Density-matrix bounds for FPO as O–P–F bends, (6e, 6o)

The model geometry is Cs, with these bond lengths in Å: P–O 1.47; P–F 1.61. Angle: F–P–O 110°. From there the angle O–P–F is set to θ = 105°, 120°, 135°, 150°, 165° and 180°. At each point H is the Coulomb Hamiltonian of 6 electrons in the 6 natural orbitals of a ¹A′ CASSCF/cc-pVDZ solution, with 13 inner orbitals (11 a′, 2 a″) kept full. This finite model is defined by its integrals in double precision, and its lower bounds say nothing about the continuum.

Orbitals at 105° (Cs labels; main atomic weights; outer means beyond the valence shells):
1 (a′): σ(P–F); F 2p 70%, P 3p 19%
2 (a′): σ(P–O); O 2p 69%, P 3p 20%
3 (a″): π(P–O); O 2p 70%, P 3p 27%
4 (a″): π*(P–O); P 3p 59%, O 2p 28%, non-valence 11%
5 (a′): σ*(P–O); P 3p 39%, O 2p 15%, P 3s 15%, non-valence 16%
6 (a′): partly outer

E(θ) is H's lowest singlet eigenvalue, in millihartree (mEh) from −515.059 hartree. The correlation energy will mean its depth below the restricted Hartree–Fock solution of H that is reached from Φ, the closed-shell determinant of these orbitals with most weight in that state. How do the lower bounds hold up along this path, and do MP2 or coupled cluster fall below them?

Energy bounds are rounded outwards (lower ones down, upper ones up), and MP2, CCSD and CCSD(T) energies towards E. The bounds' gaps, and the percentages that follow, come from the printed numbers.

⟨H⟩ is linear in the one- and two-electron density matrices (the moments), so its minimum under conditions that every state obeys is a lower bound, here certified in interval arithmetic. The minimizing moments are called the optimum. With annihilators a, occupations n = a†a and their total N, ⟨B†B⟩ ≥ 0 for any linear combination B of monomials aa (D), a†a† (Q) or a†a (G). For aaa (T1) or a†aa (T2), the three-electron terms cancel in ⟨B†B + BB†⟩ ≥ 0. The moments are spin-invariant, and obey the sum rules ⟨X(N − 6)⟩ = ⟨XS_z⟩ = 0 for X = 1 or a†a.

Full CI gives the trial state Ψ (¹A′), which is numerically exact, so the gaps below are the lower bounds' own slack.
θ | natural occupations | weight of Φ | correlation energy | E ≤
105° | 1.98 1.98 1.94 0.06 0.03 0.01 | 0.95 | 87.9 | −88.379
120° | 1.98 1.97 1.94 0.06 0.04 0.01 | 0.95 | 90.2 | −84.370
135° | 1.98 1.96 1.94 0.06 0.04 0.01 | 0.94 | 94.4 | −63.110
150° | 1.98 1.95 1.94 0.06 0.05 0.01 | 0.94 | 99.0 | −30.755
165° | 1.99 1.94 1.94 0.06 0.06 0.01 | 0.93 | 102 | 2.905
180° | 1.99 1.94 1.94 0.06 0.06 0.01 | 0.93 | 101 | 19.875

Lower bounds, with each gap as a share of the correlation energy:
θ | DQ | DQG | DQG+T1 | DQG+T1+T2
105° | −256.1 (191%) | −90.291 (2.2%) | −89.336 (1.1%) | −88.478 (0.11%)
120° | −268.6 (204%) | −86.88 (2.8%) | −85.671 (1.4%) | −84.586 (0.24%)
135° | −266 (215%) | −65.99 (3.1%) | −64.712 (1.7%) | −63.470 (0.38%)
150° | −252 (223%) | −33.99 (3.3%) | −32.704 (2.0%) | −31.318 (0.57%)
165° | −234 (232%) | −0.57 (3.4%) | 0.61 (2.3%) | 2.118 (0.77%)
180° | −223 (240%) | 16.36 (3.5%) | 17.43 (2.4%) | 18.973 (0.89%)
mean seconds | 0.04 | 0.07 | 0.1 | 0.7

Next is the DQG optimum, uncertified. An eigenvalue is the least value of a condition's mean square over B with coefficients of norm 1 (– if above −10⁻⁵).
θ | DQG gap | largest difference from Ψ's occupations | T1 eigenvalue | T2 eigenvalue | gap closed by T1
105° | 1.912 | 0.0040 | −0.0023 | −0.0034 | 50%
120° | 2.51 | 0.0048 | −0.0038 | −0.0059 | 48%
135° | 2.88 | 0.0053 | −0.0041 | −0.0069 | 44%
150° | 3.235 | 0.0059 | −0.0042 | −0.0074 | 40%
165° | 3.475 | 0.0064 | −0.0038 | −0.0074 | 34%
180° | 3.515 | 0.0069 | −0.0040 | −0.0080 | 30%

At 105°, Ψ has the leading weights |222000⟩ 0.951, |220200⟩ 0.023, |211110⟩ 0.011 (digits are occupations of that point's natural orbitals, in order). The DQG optimum violates T2, for example on orbitals 3 [π(P–O)], 4 [π*(P–O)] and 5 [σ*(P–O)]. Take B₁ = a†₅↓a₄↑a₃↓ and B₂ = a†₅↑a₄↑a₃↑ (braces are anticommutators).
rounded mean of | Ψ | DQG
{B₁†, B₁} = n₃↓n₄↑(1−n₅↓) + (1−n₃↓)(1−n₄↑)n₅↓ = n₅↓ + n₃↓n₄↑ − n₃↓n₅↓ − n₄↑n₅↓ | 0.0043 | 0.0030
{B₂†, B₂} = n₃↑n₄↑(1−n₅↑) + (1−n₃↑)(1−n₄↑)n₅↑ | 0.0011 | 0.0006
{B₁†, B₂} = −[n₄↑ + (1−n₄↑)]a†₃↓a†₅↑a₅↓a₃↑ = −a†₃↓a†₅↑a₅↓a₃↑ | −0.0016 | −0.0021
In the last column the cross term's size exceeds the Cauchy–Schwarz limit √(0.0030×0.0006) = 0.0013. For B = B₁ + 2B₂, ⟨B†B + BB†⟩ = 0.0030 + 4×0.0006 − 4×0.0021 = −0.0030, against 0.0023 in Ψ. Alone, this 2×2 block gives E ≥ −90.270, closing 1.1% of the gap.

That optimum also violates T1, for example on orbitals 2 [σ(P–O)], 3 [π(P–O)], 5 [σ*(P–O)] and 6 [partly outer]. Take B₁ = a₆↑a₃↓a₂↑, B₂ = a₅↓a₃↑a₂↑ and B₃ = a₅↑a₃↓a₂↑.
rounded mean of | Ψ | DQG
{B₁†, B₁} = n₂↑n₃↓n₆↑ + (1−n₂↑)(1−n₃↓)(1−n₆↑) = 1 − n₂↑ − n₃↓ − n₆↑ + n₂↑n₃↓ + n₂↑n₆↑ + n₃↓n₆↑ | 0.00965 | 0.00961
{B₂†, B₂} = n₂↑n₃↑n₅↓ + (1−n₂↑)(1−n₃↑)(1−n₅↓) | 0.00585 | 0.00481
{B₃†, B₃} = n₂↑n₃↓n₅↑ + (1−n₂↑)(1−n₃↓)(1−n₅↑) | 0.00339 | 0.00241
{B₁†, B₂} = [n₂↑ + (1−n₂↑)]a†₃↓a†₆↑a₅↓a₃↑ = a†₃↓a†₆↑a₅↓a₃↑ | 0.00052 | 0.00075
{B₁†, B₃} = [n₂↑n₃↓ − (1−n₂↑)(1−n₃↓)]a†₆↑a₅↑ = −(1 − n₂↑ − n₃↓)a†₆↑a₅↑ | −0.00439 | −0.00432
{B₂†, B₃} = [n₂↑ + (1−n₂↑)]a†₃↑a†₅↓a₅↑a₃↓ = a†₃↑a†₅↓a₅↑a₃↓ | 0.00158 | 0.00210
For B = B₁ − B₂ + 2B₃, the last column gives ⟨B†B + BB†⟩ = 0.00961 + 0.00481 + 4×0.00241 − 2×0.00075 − 4×0.00432 − 4×0.00210 = −0.00312, against 0.00414 in Ψ. Alone, this 3×3 block gives E ≥ −90.283, closing 0.4% of the gap.

At 180°, where the DQG gap is largest in mEh, Ψ has the leading weights |222000⟩ 0.933, |211110⟩ 0.024, |220020⟩ 0.017. The DQG optimum violates T2, for example on orbitals 2, 3 [π(P–O)] and 4, 5 [π*(P–O)]. Take B₁ = a†₂↓a₃↑a₂↑ and B₂ = a†₅↓a₄↑a₂↑.
rounded mean of | Ψ | DQG
{B₁†, B₁} = n₂↑(1−n₂↓)n₃↑ + (1−n₂↑)n₂↓(1−n₃↑) = n₂↓ − n₂↑n₂↓ + n₂↑n₃↑ − n₂↓n₃↑ | 0.0078 | 0.0076
{B₂†, B₂} = n₂↑n₄↑(1−n₅↓) + (1−n₂↑)(1−n₄↑)n₅↓ | 0.0017 | −0.0004
{B₁†, B₂} = [n₂↑ + (1−n₂↑)]a†₃↑a†₅↓a₄↑a₂↓ = a†₃↑a†₅↓a₄↑a₂↓ | 0.0021 | 0.0034
The last column's −0.0004 for B₂ is already impossible, and the cross term makes it worse. For B = B₁ − 2B₂, ⟨B†B + BB†⟩ = 0.0076 − 4×0.0004 − 4×0.0034 = −0.0076, against 0.0062 in Ψ. Alone, this 2×2 block gives E ≥ 16.39, closing 0.9% of the gap.

That optimum also violates T1, for example on orbitals 1 [on F], 3 [π(P–O)] and 5 [π*(P–O)]. Take B₁ = a₃↓a₃↑a₁↑ and B₂ = a₅↓a₅↑a₁↑.
rounded mean of | Ψ | DQG
{B₁†, B₁} = n₁↑n₃↑n₃↓ + (1−n₁↑)(1−n₃↑)(1−n₃↓) = 1 − n₁↑ − n₃↑ − n₃↓ + n₁↑n₃↑ + n₁↑n₃↓ + n₃↑n₃↓ | 0.9507 | 0.9539
{B₂†, B₂} = n₁↑n₅↑n₅↓ + (1−n₁↑)(1−n₅↑)(1−n₅↓) | 0.0247 | 0.0186
{B₁†, B₂} = [n₁↑ + (1−n₁↑)]a†₃↑a†₃↓a₅↓a₅↑ = a†₃↑a†₃↓a₅↓a₅↑ | −0.1328 | −0.1415
In the last column the cross term's size exceeds the Cauchy–Schwarz limit √(0.9539×0.0186) = 0.1332. For B = B₁ + 6B₂, ⟨B†B + BB†⟩ = 0.9539 + 36×0.0186 − 12×0.1415 = −0.0745, against 0.2463 in Ψ. Alone, this 2×2 block gains next to nothing.

MP2, CCSD (iterated from the CISD amplitudes) and CCSD(T) are floating-point values for the same H, on the restricted Hartree–Fock solution that Φ relaxes to.
θ | HOMO–LUMO gap (hartree) | MP2 | CCSD | CCSD(T)
105° | 0.79 | −71.7 | −87.91 | −88.09
120° | 0.81 | −68.0 | −83.56 | −83.99
135° | 0.81 | −46.9 | −62.02 | −62.63
150° | 0.81 | −14.8 | −29.33 | −30.15
165° | 0.79 | 17.8 | 4.64 | 3.64
180° | 0.77 | 33.3 | 21.71 | 20.68
All the values shown lie above the upper bounds, and so above E.

One point's lower bound and another's upper bound enclose E(180°) − E(105°), which the trial energies put at 108.254.
conditions | at least | at most | width over that
DQG | 16.36 − (−88.379) = 104.739 | 19.875 − (−90.291) = 110.166 | 5.0%
DQG+T1 | 17.43 − (−88.379) = 105.809 | 19.875 − (−89.336) = 109.211 | 3.1%
DQG+T1+T2 | 18.973 − (−88.379) = 107.352 | 19.875 − (−88.478) = 108.353 | 0.92%
DQG proves that 105° is the lowest of these points in this orbital space, whereas DQ cannot rule out 120°, 135°, 150°, 165° or 180°.